Density-matrix conditions for an acyclic C₁₀H₁₂ non-Kekulé diradical in the Hubbard model

The molecule is C₁₀H₁₂, with the SMILES [CH2]C(=C)C=CC=C([CH2])C=C. Its 10 carbons, numbered in that order, have one π orbital each, and the nine bonds are 1–2–3, 4–5–6–7–8, 9–10, 2–4 and 7–9. The Hamiltonian is H = −t Σ hᵢⱼ + U Σ nᵢ↑nᵢ↓, where hᵢⱼ = Σσ (c†ᵢσ cⱼσ + h.c.) hops along a bond. Here t = 1 and U = 4, so energies are in units of t.

We bound E₀, the lowest energy of this finite lattice model with 10 π electrons and any spin, by minimizing ⟨H⟩ under conditions that every two-electron density matrix obeys. The dual solutions are verified in interval arithmetic.

Bounds are rounded outwards (lower ones down, upper ones up, after a tiny safety margin that can shift even round values). Gaps, gains and their percentages come from the printed numbers.

The Hückel levels are ±2.031, ±1.788, ±1.119, ±0.651 and 0 (twice), so 10 free electrons leave an open shell, with two in the two orbitals at 0. The best determinant found, with Sᶻ = 1, gives E₀ ≤ −4.185 and a Lanczos vector of spin 1 over 63,504 determinants gives E₀ ≤ −5.101, a correlation energy of 0.916.

Averaged over spin rotations and the symmetry (1↔3), the one- and two-electron density matrices have 1883 distinct entries, which fix ⟨H⟩ and are tied by ⟨Σnᵢ⟩ = 10 and ⟨c†c(Σnᵢ − 10)⟩ = 0. Condition D asks for ⟨A†A⟩ ≥ 0 for every combination A of products cc, which gives blocks of 55 singlet and 45 triplet pairs. Alone, it lets all 45 electron pairs take the ground state of two electrons with the one-body terms divided by 9. That energy is at least −0.4254 for a singlet and −0.4244 for a triplet, so E₀ ≥ 45×(−0.4254) = −19.1430. This puts 6.99 electrons in one orbital.

Q does the same for c†c†, and G for c†c less a constant, with 100 charge and 100 spin operators. T1 and T2 ask for ⟨A†A + AA†⟩ ≥ 0 with A made of ccc or of c†cc, in which three-electron terms cancel. Here their terms lie on at most two atoms or on one of the 10 connected triples. Symmetry splits the blocks further.

conditions | largest block | seconds | E₀ ≥ | gap/correlation energy
DQ | 46 | 4.6 | −7.537 | 266%
DG | 82 | 10 | −5.537 | 48%
DQG | 82 | 12 | −5.479 | 41%
DQG + T1 | 90 | 15 | −5.341 | 26%
DQG + T2 terms within a bond | 82 | 13 | −5.478 | 41%
DQG + T2 terms on any two atoms | 228 | 21 | −5.290 | 21%
DQG + T1 + T2 | 279 | 32 | −5.230 | 14%

The optima found violate the missing conditions by these lowest eigenvalues, for A with a unit vector of coefficients over distinct products of spin orbitals.

optimum | Q (singlet, triplet) | G (charge, spin) | T1 (spin ½, 3/2) | T2 (spin ½, 3/2)
D | −3.9, −3.9 | −18, −28 | −3.3, −1.6 | −13, −12
DQ | imposed | −0.69, −0.62 | −0.12, −0.072 | −0.71, −0.64
DG | −0.051, −0.012 | imposed | −0.056, −0.031 | −0.079, −0.036
DQG | imposed | imposed | −0.021, −0.028 | −0.044, −0.040
DQG + T1 | imposed | imposed | imposed | −0.034, −0.033

A most violated T2 operator at the DQG optimum has 0.3%, 98.4% and 1.3% of its weight on one, two and three atoms. Of the 0.249 that T1 and T2 gain together, T1 alone brings 55% and T2 within bonds 0.4%. Taking one block out of DQG lowers its unrounded bound by 0.319 for G's spin block, 0.134 for G's charge block, 0.052 for D's singlets and 0.052 for Q's singlets, and by under 0.001 for D's triplets or Q's triplets. Some of the uncertified optimal moments compare with the symmetry-averaged trial state's as follows.

moment | DQ | DQG | all five | trial state
⟨n₁↑n₁↓⟩ | 0.036 | 0.050 | 0.053 | 0.054
⟨n₂↑n₂↓⟩ | 0.063 | 0.112 | 0.121 | 0.121
⟨n₄↑n₄↓⟩ | 0.047 | 0.082 | 0.091 | 0.091
⟨n₅↑n₅↓⟩ | 0.058 | 0.098 | 0.102 | 0.103
⟨n₆↑n₆↓⟩ | 0.046 | 0.083 | 0.092 | 0.093
⟨h₁₂⟩ | 1.096 | 0.951 | 0.951 | 0.956
⟨h₂₄⟩ | 0.687 | 0.812 | 0.803 | 0.756
⟨h₄₅⟩ | 1.209 | 1.037 | 1.040 | 1.015
⟨h₅₆⟩ | 1.061 | 1.007 | 1.010 | 1.008
⟨h₆₇⟩ | 0.852 | 0.860 | 0.844 | 0.792
⟨S₁·S₂⟩ | −0.819 | −0.356 | −0.333 | −0.327
⟨S₂·S₄⟩ | −0.328 | −0.242 | −0.215 | −0.197
⟨S₄·S₅⟩ | −0.897 | −0.369 | −0.355 | −0.346
⟨S₅·S₆⟩ | −0.729 | −0.350 | −0.339 | −0.341
natural occupation 4 | 1.837 | 1.602 | 1.599 | 1.603
natural occupation 5 | 1.000 | 1.000 | 1.000 | 1.000
natural occupation 6 | 1.000 | 1.000 | 0.999 | 1.000
natural occupation 7 | 0.163 | 0.398 | 0.402 | 0.397

As U varies, the first three rungs give these lower bounds.

U | best determinant | trial spin | E₀ ≤ | DQ | DG | DQG | last gap/correlation energy
−4 | −23.863 | 0 | −25.101 | −180.001 | −25.551 | −25.472 | 30%
1 | −8.936 | 1 | −9.102 | −9.671 | −9.175 | −9.162 | 36%
2 | −6.860 | 1 | −7.420 | −8.756 | −7.634 | −7.598 | 32%
4 | −4.185 | 1 | −5.101 | −7.537 | −5.537 | −5.479 | 41%
8 | −2.210 | 1 | −2.928 | −6.075 | −3.436 | −3.391 | 64%
16 | −1.120 | 1 | −1.527 | −4.515 | −1.906 | −1.891 | 89%